Four spins coupled to one boson mode

X and Z are Pauli matrices, a string is a product of them, and a annihilates a boson. Enclose the lowest eigenvalue E₀ of
  (a) H = −Z₁Z₃ − Z₃Z₄ − 4X₁ − X₂ − X₃ − 2X₄ + 4a†a + (a + a†)(2Z₁ + Z₂ + Z₃)
  (b) H = −Z₁Z₃ + Z₃Z₄ − 3X₁ − 3X₂ − 3X₃ − 4X₄ + 2a†a + (a + a†)(2Z₁ + Z₂ + 2Z₃)
  (c) H = −Z₁Z₃ + Z₃Z₄ − X₁ − 2X₂ − 3X₃ − 4X₄ + a†a + (a + a†)(Z₁ + Z₂ + Z₃)
  (d) H = Z₁Z₃ + Z₃Z₄ − X₁ − X₂ − X₃ − 3X₄ + 2a†a + (a + a†)(Z₁ + Z₂ + 2Z₃)

Bounds are rounded outwards (lower ones down, upper ones up). Percentages come from the rounded numbers as printed.

(a) A mode of frequency ω that couples to a spin operator Q has ωa†a + (a + a†)Q = ω(a + Q/ω)†(a + Q/ω) − Q²/ω. The first term is nonnegative, and is dropped. Here Q²/ω is
  (2Z₁ + Z₂ + Z₃)²/4 = 3/2 + Z₁Z₂ + Z₁Z₃ + (1/2)Z₂Z₃, for a
so H ≥ −3/2 + K, with K = −2Z₁Z₃ − Z₃Z₄ − 4X₁ − X₂ − X₃ − 2X₄ − Z₁Z₂ − (1/2)Z₂Z₃. On any set of mutually anticommuting strings P, Σ⟨P⟩² ≤ 1, because the operator Σ⟨P⟩P has the mean Σ⟨P⟩² and squares to that same number. These inequalities can be added with weights. The weighted sets
  3 × {X₁, Z₁Z₂}
  5 × {Z₁Z₃, X₁}
  2 × {Z₁Z₃, X₃}
  2 × {X₂, Z₂Z₃}
  4 × {Z₃Z₄, X₄}
add up to 7⟨Z₁Z₃⟩² + 4⟨Z₃Z₄⟩² + 8⟨X₁⟩² + 2⟨X₂⟩² + 2⟨X₃⟩² + 4⟨X₄⟩² + 3⟨Z₁Z₂⟩² + 2⟨Z₂Z₃⟩² ≤ 16. By Cauchy–Schwarz, with each squared coupling divided by its coefficient in that sum,
  ⟨K⟩² ≤ 16·(4/7 + 1/4 + 16/8 + 1/2 + 1/2 + 4/4 + 1/3 + (1/4)/2) = 1774/21,
so E₀ ≥ −10.6911.

For an upper bound, give the spins (⟨Z⟩, ⟨X⟩) = (0.8, 0.6), (0.8, 0.6), (0.96, 0.28), (0.28, 0.96), so that ⟨Q⟩ is 3.36 for a. A coherent state with a = −⟨Q⟩/ω adds −⟨Q⟩²/ω, and ⟨H⟩ = −0.8·0.96 − 0.96·0.28 − 4·0.6 − 0.6 − 0.28 − 2·0.96 − 0.25·11.2896 = −9.0592.

Hence −10.6911 ≤ E₀ ≤ −9.0592, a gap of 18% of the trial energy's depth below the mean over all spin states with no bosons (at 0). Numerically (uncertified) E₀ ≈ −9.6187, so the lower bound has 66% of the slack.

(b) Here Q²/ω is
  (2Z₁ + Z₂ + 2Z₃)²/2 = 9/2 + 2Z₁Z₂ + 4Z₁Z₃ + 2Z₂Z₃, for a
so H ≥ −9/2 + K, with K = −5Z₁Z₃ + Z₃Z₄ − 3X₁ − 3X₂ − 3X₃ − 4X₄ − 2Z₁Z₂ − 2Z₂Z₃. The weighted sets
  1 × {X₁, Z₁Z₂}
  1 × {X₂, Z₁Z₂}
  2 × {Z₁Z₃, X₁}
  3 × {Z₁Z₃, X₃}
  2 × {X₂, Z₂Z₃}
  3 × {Z₃Z₄, X₄}
add up to 5⟨Z₁Z₃⟩² + 3⟨Z₃Z₄⟩² + 3⟨X₁⟩² + 3⟨X₂⟩² + 3⟨X₃⟩² + 3⟨X₄⟩² + 2⟨Z₁Z₂⟩² + 2⟨Z₂Z₃⟩² ≤ 12. By Cauchy–Schwarz,
  ⟨K⟩² ≤ 12·(25/5 + 1/3 + 9/3 + 9/3 + 9/3 + 16/3 + 4/2 + 4/2) = 284,
so E₀ ≥ −9/2 − 2√71 ≥ −21.3523.

For an upper bound, give the spins (⟨Z⟩, ⟨X⟩) = (0.96, 0.28), (0.8, 0.6), (0.96, 0.28), (−0.28, 0.96), so that ⟨Q⟩ is 4.64 for a. Then ⟨H⟩ = −0.96·0.96 + 0.96·(−0.28) − 3·0.28 − 3·0.6 − 3·0.28 − 4·0.96 − 0.5·21.5296 = −19.2752.

Hence −21.3523 ≤ E₀ ≤ −19.2752, a gap of 11% of the trial energy's depth below the mean over all spin states with no bosons (at 0). Numerically E₀ ≈ −19.3517, so the lower bound has 96% of the slack.

(c) Here Q²/ω is
  (Z₁ + Z₂ + Z₃)²/1 = 3 + 2Z₁Z₂ + 2Z₁Z₃ + 2Z₂Z₃, for a
so H ≥ −3 + K, with K = −3Z₁Z₃ + Z₃Z₄ − X₁ − 2X₂ − 3X₃ − 4X₄ − 2Z₁Z₂ − 2Z₂Z₃. The weighted sets
  3 × {X₁, Z₁Z₂}
  2 × {X₂, Z₁Z₂}
  8 × {Z₁Z₃, X₃}
  4 × {X₂, Z₂Z₃}
  1 × {X₃, Z₂Z₃}
  8 × {Z₃Z₄, X₄}
add up to 8⟨Z₁Z₃⟩² + 8⟨Z₃Z₄⟩² + 3⟨X₁⟩² + 6⟨X₂⟩² + 9⟨X₃⟩² + 8⟨X₄⟩² + 5⟨Z₁Z₂⟩² + 5⟨Z₂Z₃⟩² ≤ 26. By Cauchy–Schwarz,
  ⟨K⟩² ≤ 26·(9/8 + 1/8 + 1/3 + 4/6 + 9/9 + 16/8 + 4/5 + 4/5) = 1781/10,
so E₀ ≥ −16.3455.

For an upper bound, give the spins (⟨Z⟩, ⟨X⟩) = (0.96, 0.28), (0.96, 0.28), (0.96, 0.28), (−0.28, 0.96), so that ⟨Q⟩ is 2.88 for a. Then ⟨H⟩ = −0.96·0.96 + 0.96·(−0.28) − 0.28 − 2·0.28 − 3·0.28 − 4·0.96 − 8.2944 = −15.0048.

Hence −16.3455 ≤ E₀ ≤ −15.0048, a gap of 8.9% of the trial energy's depth below the mean over all spin states with no bosons (at 0). Numerically E₀ ≈ −15.1669, so the lower bound has 88% of the slack.

(d) Here Q²/ω is
  (Z₁ + Z₂ + 2Z₃)²/2 = 3 + Z₁Z₂ + 2Z₁Z₃ + 2Z₂Z₃, for a
so H ≥ −3 + K, with K = −Z₁Z₃ + Z₃Z₄ − X₁ − X₂ − X₃ − 3X₄ − Z₁Z₂ − 2Z₂Z₃. The weighted sets
  3 × {X₁, Z₁Z₂}
  1 × {Z₁Z₃, X₁}
  2 × {Z₁Z₃, X₃}
  4 × {X₂, Z₂Z₃}
  2 × {X₃, Z₂Z₃}
  8 × {Z₃Z₄, X₄}
add up to 3⟨Z₁Z₃⟩² + 8⟨Z₃Z₄⟩² + 4⟨X₁⟩² + 4⟨X₂⟩² + 4⟨X₃⟩² + 8⟨X₄⟩² + 3⟨Z₁Z₂⟩² + 6⟨Z₂Z₃⟩² ≤ 20. By Cauchy–Schwarz,
  ⟨K⟩² ≤ 20·(1/3 + 1/8 + 1/4 + 1/4 + 1/4 + 9/8 + 1/3 + 4/6) = 200/3,
so E₀ ≥ −3 − 10√6/3 ≥ −11.1650.

For an upper bound, give the spins (⟨Z⟩, ⟨X⟩) = (−0.96, 0.28), (−0.96, 0.28), (−1, 0), (0.28, 0.96), so that ⟨Q⟩ is −3.92 for a. Then ⟨H⟩ = (−0.96)·(−1) + (−1)·0.28 − 0.28 − 0.28 − 3·0.96 − 0.5·15.3664 = −10.4432.

Hence −11.1650 ≤ E₀ ≤ −10.4432, a gap of 6.9% of the trial energy's depth below the mean over all spin states with no bosons (at 0). Numerically E₀ ≈ −10.5519, so the lower bound has 85% of the slack.